The lowest band of a two-dimensional electron in a reversing magnetic field

H = −∂²/∂x² + (−i∂/∂y − A(x))² acts in the continuum plane. The field B = A′ is −2 for x < 0, 0 for 0 < x < 1.5, −0.5 for 1.5 < x < 3 and 1 for x > 3, and A(0) = 0. Enclose E, the bottom of the spectrum.

Bounds are rounded outwards (lower ones down, upper ones up), and the least values of G and the parabolas' minima are rounded down. Gaps come from the printed numbers.

Here A = −2x, 0, −½x + 0.75 and x − 3.75 in turn. For ψ = e^(iky)f(x), the potential for f is (A − k)², with lowest level E(k). The commutator of the two velocities gives H ≥ −B ≥ −1. Dropping the field altogether gives 0.

From above, take f = 5 + 4x − x² on −1 < x < 5, and 0 elsewhere.
x | ∫f² | ∫f′² | ∫Af² | ∫A²f²
−1 to 0 | 46/5 | 76/3 | 73/15 | 424/105
0 to 1.5 | 12903/160 | 21/2 | 0 | 0
1.5 to 3 | 18393/160 | 3/2 | −53631/1280 | 366759/17920
3 to 5 | 272/5 | 104/3 | −148/15 | 1157/105
The best k is ⟨A⟩ ≈ −0.1809, with energy 0.2778 + 0.1371 − 0.0327, so E ≤ 0.383.

At k = −0.2, for any continuous F, expanding ∫(f′ + Ff)² ≥ 0 bounds E(k) by the least of G = F′ − F² + (A + 0.2)².
x | F | G | least
below 0 | −0.9 + 1.4x | 0.63 + 1.72x + 2.04x² | 0.267
0 to 0.25 | −0.9 + 1.04x | 0.27 + 1.872x − 1.0816x² | 0.270
0.25 to 0.5 | −0.8 + 0.64x | 0.04 + 1.024x − 0.4096x² | 0.270
0.5 to 0.75 | −0.72 + 0.48x | 0.0016 + 0.6912x − 0.2304x² | 0.289
0.75 to 1 | −0.63 + 0.36x | 0.0031 + 0.4536x − 0.1296x² | 0.270
1 to 1.25 | −0.59 + 0.32x | 0.0119 + 0.3776x − 0.1024x² | 0.287
1.25 to 1.5 | −0.54 + 0.28x | 0.0284 + 0.3024x − 0.0784x² | 0.283
1.5 to 1.75 | −0.54 + 0.28x | 0.8909 − 0.6476x + 0.1716x² | 0.283
1.75 to 2 | −0.54 + 0.28x | 0.8909 − 0.6476x + 0.1716x² | 0.279
2 to 2.25 | −0.54 + 0.28x | 0.8909 − 0.6476x + 0.1716x² | 0.282
2.25 to 2.5 | −0.45 + 0.24x | 0.94 − 0.734x + 0.1924x² | 0.262
2.5 to 2.75 | −0.35 + 0.2x | 0.98 − 0.81x + 0.21x² | 0.267
2.75 to 3 | −0.13 + 0.12x | 1.0056 − 0.9188x + 0.2356x² | 0.260
3 to 3.25 | −0.61 + 0.28x | 12.5104 − 6.7584x + 0.9216x² | 0.280
3.25 to 3.5 | −1.13 + 0.44x | 11.7656 − 6.1056x + 0.8064x² | 0.274
3.5 to 3.75 | −1.41 + 0.52x | 11.1344 − 5.6336x + 0.7296x² | 0.268
3.75 to 4 | −1.41 + 0.52x | 11.1344 − 5.6336x + 0.7296x² | 0.259
above 4 | −2.53 + 0.8x | 7.0016 − 3.052x + 0.36x² | 0.533
So E(−0.2) ≥ 0.259, against an uncertified estimate of 0.330.

Outside −4.75 ≤ k ≤ 4, |A − k| ≥ 4 for 0 ≤ x ≤ 3. Any zero of A − k then has 2.5 magnetic lengths of uniform field on each side. Cut out with Neumann ends, that oscillator starts above 0.98|B|, and the potential is higher everywhere else, so E(k) ≥ 0.98. In between, E(k) − k² is a minimum of functions linear in k, so it's concave and lies above its chords. Fine step potentials bound E(k) at each node:
k | E(k) ≥ | parabola below E back to the last node (rounded) | its minimum
−4.75 | 19.249 | – | –
−1 | 0.899 | k² + 0.8567k + 0.7557 | 0.899 at −1
−0.2 | 0.330 | k² + 0.4888k + 0.3878 | 0.328 at −0.24
0 | 0.350 | k² + 0.3000k + 0.3500 | 0.327 at −0.15
0.2 | 0.429 | k² + 0.1950k + 0.3500 | 0.350 at 0
1 | 0.977 | k² − 0.5150k + 0.4920 | 0.425 at 0.26
2.5 | 0.999 | k² − 3.4853k + 3.4623 | 0.425 at 1.74
4 | 0.999 | k² − 6.5000k + 10.9990 | 0.436 at 3.25
The weakest stretch, −0.2 to 0, gives E ≥ 0.327.

Finite elements at k = −0.164 give E ≤ 0.329394. Adding nodes where the bound is weakest, with each E(k) bounded to five places:
nodes | weakest k | lower | gap/max abs(B) | seconds
2 | 0.67 | −11 | 5.7 | 0.9
4 | −0.29 | −0.7 | 0.51 | 2
7 | 0.19 | 0.315 | 0.0072 | 2
11 | −0.16 | 0.329344 | 2.5e-5 | 4
With 11 nodes, the parabolas stay above the unrounded upper bound outside [−0.2, −0.15], so any minimizing k lies there.

At k = −0.164, ⟨x⟩ ≈ 1.99, ⟨(A − k)²⟩ ≈ 0.119 and E″ ≈ 1.6, and the regions hold 0.0327, 0.3202, 0.4477 and 0.1994 of the state (uncertified). The band dips at least 0.670 below the bulk Landau level 1.